A two-dimensional donor with Rashba coupling

In effective atomic units, H = ½p² + 0.25(σ_xp_y − σ_yp_x) − 1/r, with Pauli matrices σ. Enclose E, the second level with J_z = L_z + σ_z/2 = 1/2, in the 2D continuum.

Bounds are rounded outwards (lower ones down, upper ones up), and each ε up to which W ≥ 0 is proved is rounded down. Gaps and percentages come from the printed numbers.

Without the attraction, H₀ has the lowest band ½p² − √((0.25p_y)² + (0.25p_x)²). Its minimum is at |p| = 0.25, where the energy is E₀ = −0.25²/2 = −0.03125.

Giving 0.36p² to the attraction puts its second level in this sector, n = 3/2, at −(2/9)/0.72. Then the band of H₀ − 0.36p² starts at −0.25²/0.56 = −25/224. Together, E ≥ −0.4203.

To prove E ≥ ε, show that H − ε has at most one negative eigenvalue. For a share t of the kinetic energy, write H − ε = [t(p² + λ²)/2 − 1/r] + W. The bracket is diagonal in the Sturmians, which are Coulomb functions with the common exponent λ and ⟨1/r⟩ = 1. Its entries are tλn − 1, with n = radial nodes + |m| + ½, so only the first few are negative. If W ≥ 0, then W ≥ WP(PWP)⁻¹PW for any projector P (Aronszajn), and with P on a few Sturmians that leaves a finite matrix.

Now P takes all Sturmians with n ≤ N. The upper bound is Rayleigh–Ritz's in the same shells, with its own λ, and both are checked in interval arithmetic.
N | functions | λ | t | lower | upper | gap/binding | seconds, given λ
3/2 | 3 | 0.8 | 0.66 | −0.304 | −0.222 | 0.33 | 0.008
5/2 | 5 | 0.75 | 0.66 | −0.2795 | −0.2739 | 0.023 | 0.007
9/2 | 9 | 0.75 | 0.659 | −0.2774728 | −0.277451 | 8.9e-5 | 0.009
13/2 | 13 | 0.75 | 0.65 | −0.277467343 | −0.277467289 | 2.2e-7 | 0.007
The binding energy obeys 0.246217289 ≤ E₀ − E ≤ 0.246217343, and relative gaps use its lower end. The earlier lower bound falls short of the best upper one by 58% (shared kinetic energy).

At N = 9/2 and λ = 0.75, a small t leaves more Sturmians with tλn < 1, and a large t makes W ≥ 0 fail sooner:
t | 1/(tλ) | W ≥ 0 is proved up to ε = | lower
0.07 | 19.0 | −0.0533 | none found
0.2 | 6.67 | −0.0954 | none found
0.4 | 3.33 | −0.1646 | −0.277517
0.659 | 2.02 | −0.2770 | −0.2774728
0.82 | 1.63 | −0.4043 | −0.405

The best Ritz function's moments (uncertified) are ⟨1/r⟩ ≈ 0.454, ⟨r⟩ ≈ 3.31, ⟨σ_xp_y − σ_yp_x⟩ ≈ −0.402 and ⟨σ_z⟩ ≈ 0.610. The weights of abs(m) = 0 and 1 are 0.8047 and 0.1953.

Other levels, bounded the same way:
sector | level | lower | upper | level − E ≥ | ≤
J_z = 3/2 | 1 | −0.31650 | −0.31649 | −0.03904 | −0.03902
J_z = 5/2 | 1 | −0.17058 | −0.17056 | 0.10688 | 0.10691
J_z = 1/2 | 1 | −2.06180 | −2.06179 | −1.78434 | −1.78432

Varying a factor on the coupling:
factor | E₀ | binding at least | at most
0.3 | −0.002813 | 0.22494 | 0.22495
0.7 | −0.01531 | 0.23544 | 0.23545
1 | −0.03125 | 0.24621 | 0.24622
1.4 | −0.06125 | 0.26193 | 0.26194